Bounds on the spin states of a dimer of σ-bonded four-orbital ions with 12 electrons

The cluster has eight orbitals and 12 electrons, with model parameters in eV:
- ion A: orbitals σ, a, b and c at ε = 0; U = 5, J = 0.8
- ion B: orbitals σ, a, b and c at ε = −1; U = 5, J = 0.8
Each atom has Σ εᵢnᵢ + U Σ nᵢ↑nᵢ↓, plus Kanamori's (U − 5J/2)nᵢnⱼ − 2J Sᵢ·Sⱼ + J(c†ᵢ↑c†ᵢ↓cⱼ↓cⱼ↑ + h.c.) for each pair of its orbitals. The hopping −t Σσ (c†ᵢσ cⱼσ + h.c.) has t = 1 for A(σ)–B(σ).

E(S) is this finite model's lowest energy with total spin S, measured from 91.2 eV, the rounded minimum without hopping. Which spin is lowest, and how much of the Hilbert space does a proof need?

Bounds are rounded outwards (lower ones down, upper ones up, after a tiny safety margin that can shift even round values). Unless stated otherwise, differences and percentages come from the printed numbers, and those marked ≤ are rounded up.

Write n(s) for an atom with n electrons and spin s. The atomic multiplets used below are
- A: 5(3/2) at 30.8; 5(1/2) at 33.2 and 35.6; 6(1) at 48.6; 6(0) at 50.2; 7(1/2) at 69
- B: 5(1/2) at 28.2 and 30.6; 6(1) at 42.6; 6(0) at 44.2; 7(1/2) at 62

Sort the states of spin S into classes by the multiplet on each atom. If a state's parts have lengths xₖ, then ⟨H⟩ ≥ Σ fₖxₖ² − 2Σ τₖₗxₖxₗ, where fₖ is class k's atomic energy and τₖₗ, for l < k, is the norm of the hopping between two classes. So this comparison matrix's lowest eigenvalue bounds E(S) from below. H also conserves the parity of the electron count in each of {A(σ), B(σ)}, A(a), A(b), A(c), B(a), B(b) and B(c), so each parity sector can have its own matrix, and E(S) is at least the least of their bounds. Numerically a lowest state lies in (even, even, odd, even, even, even, odd) for S = 0, (even, even, even, odd, even, even, odd) for S = 1 and (odd, even, odd, odd, even, even, odd) for S = 2. There the matrix has six classes for S = 0, seven classes for S = 1 and two classes for S = 2.

class | A B | f | τ to earlier rows, S = 0 | τ to earlier rows, S = 1 | τ to earlier rows, S = 2 | x² at the bound, S = 0 | true weight
1 | 6(1) 6(1) | 0 | – | – | – | 0.906 | 0.906
2 | 5(3/2) 7(1/2) | 1.6 | no such state | no such state | 1.00 to 1 | – | –
3 | 6(0) 6(1) | 1.6 | no such state | – | no such state | – | –
4 | 6(1) 6(0) | 1.6 | no such state | – | no such state | – | –
5 | 6(0) 6(0) | 3.2 | – | no such state | no such state | 0.006 | 0.006
6 | 5(1/2) 7(1/2) | 4 | 1.00 to 1, 0.577 to 5 | 0.816 to 1, 0.577 to 3, 0.577 to 4 | no such state | 0.049 | 0.049
7 | 7(1/2) 5(1/2) | 6 | 1.00 to 1, 0.577 to 5 | 0.816 to 1, 0.577 to 3, 0.577 to 4 | no such state | 0.023 | 0.023
8 | 5(1/2) 7(1/2) | 6.4 | 0.707 to 1, 0.408 to 5 | 0.577 to 1, 0.408 to 3, 0.408 to 4 | no such state | 0.010 | 0.010
9 | 7(1/2) 5(1/2) | 8.4 | 0.707 to 1, 0.408 to 5 | 0.577 to 1, 0.408 to 3, 0.408 to 4 | no such state | 0.006 | 0.006

With their entries unrounded, the matrices' lowest eigenvalues are at least −0.5261, −0.4119 and −0.4807. Next, keep all states below a cut in f. Alone they give an upper bound. Keeping their coupling to the rest, whose own block is replaced by floors from its comparison matrix, gives a lower bound. For S = 0 the cuts keep 36, 36, 181 and 296 of 336 states. The last row is a verified diagonalization, and the others took 1.3 s in all.

method | E(0) | E(1) | E(2)
classes by charge alone | ≥ −0.738 | ≥ −1.189 | ≥ −0.695
classes by multiplet | ≥ −0.643 | ≥ −0.952 | ≥ −0.695
classes by multiplet and parity | ≥ −0.527 | ≥ −0.415 | ≥ −0.481
cut at 1 eV | [−0.527, 0.001] | [−0.415, 0.001] | [−0.481, 0.001]
cut at 3 eV | [−0.527, 0.001] | [−0.412, −0.227] | [−0.481, −0.480]
cut at 6 eV | [−0.527, −0.241] | [−0.412, −0.337] | [−0.481, −0.480]
cut at 10 eV | [−0.527, −0.526] | [−0.412, −0.411] | [−0.481, −0.480]
all states | [−0.5261, −0.5260] | [−0.4119, −0.4118] | [−0.4807, −0.4806]

For S = 0 the multiplet bound in the sector shown is tight to 10⁻⁶ eV before rounding. The ground state is a singlet, and the quintet is 45.3 to 45.5 meV higher. Given its upper bound, the rows down to classes by multiplet and parity already exclude the other spins shown.

With every hopping scaled, the bound by multiplet and parity and a numerical eigenvector give these brackets.

factor | E(0) | E(1) | E(2) | width/|E(0)|
0.25 | [−0.03454, −0.03453] | [−0.02370, −0.02332] | [−0.03816, −0.03815] | ≤0.03%
0.5 | [−0.13679, −0.13678] | [−0.0976, −0.0957] | [−0.14340, −0.14339] | ≤0.01%
1.5 | [−1.11255, −1.11254] | [−0.96249, −0.96248] | [−0.90001, −0.89999] | ≤0.01%
2 | [−1.83321, −1.83320] | [−1.68425, −1.68424] | [−1.35407, −1.35406] | ≤0.01%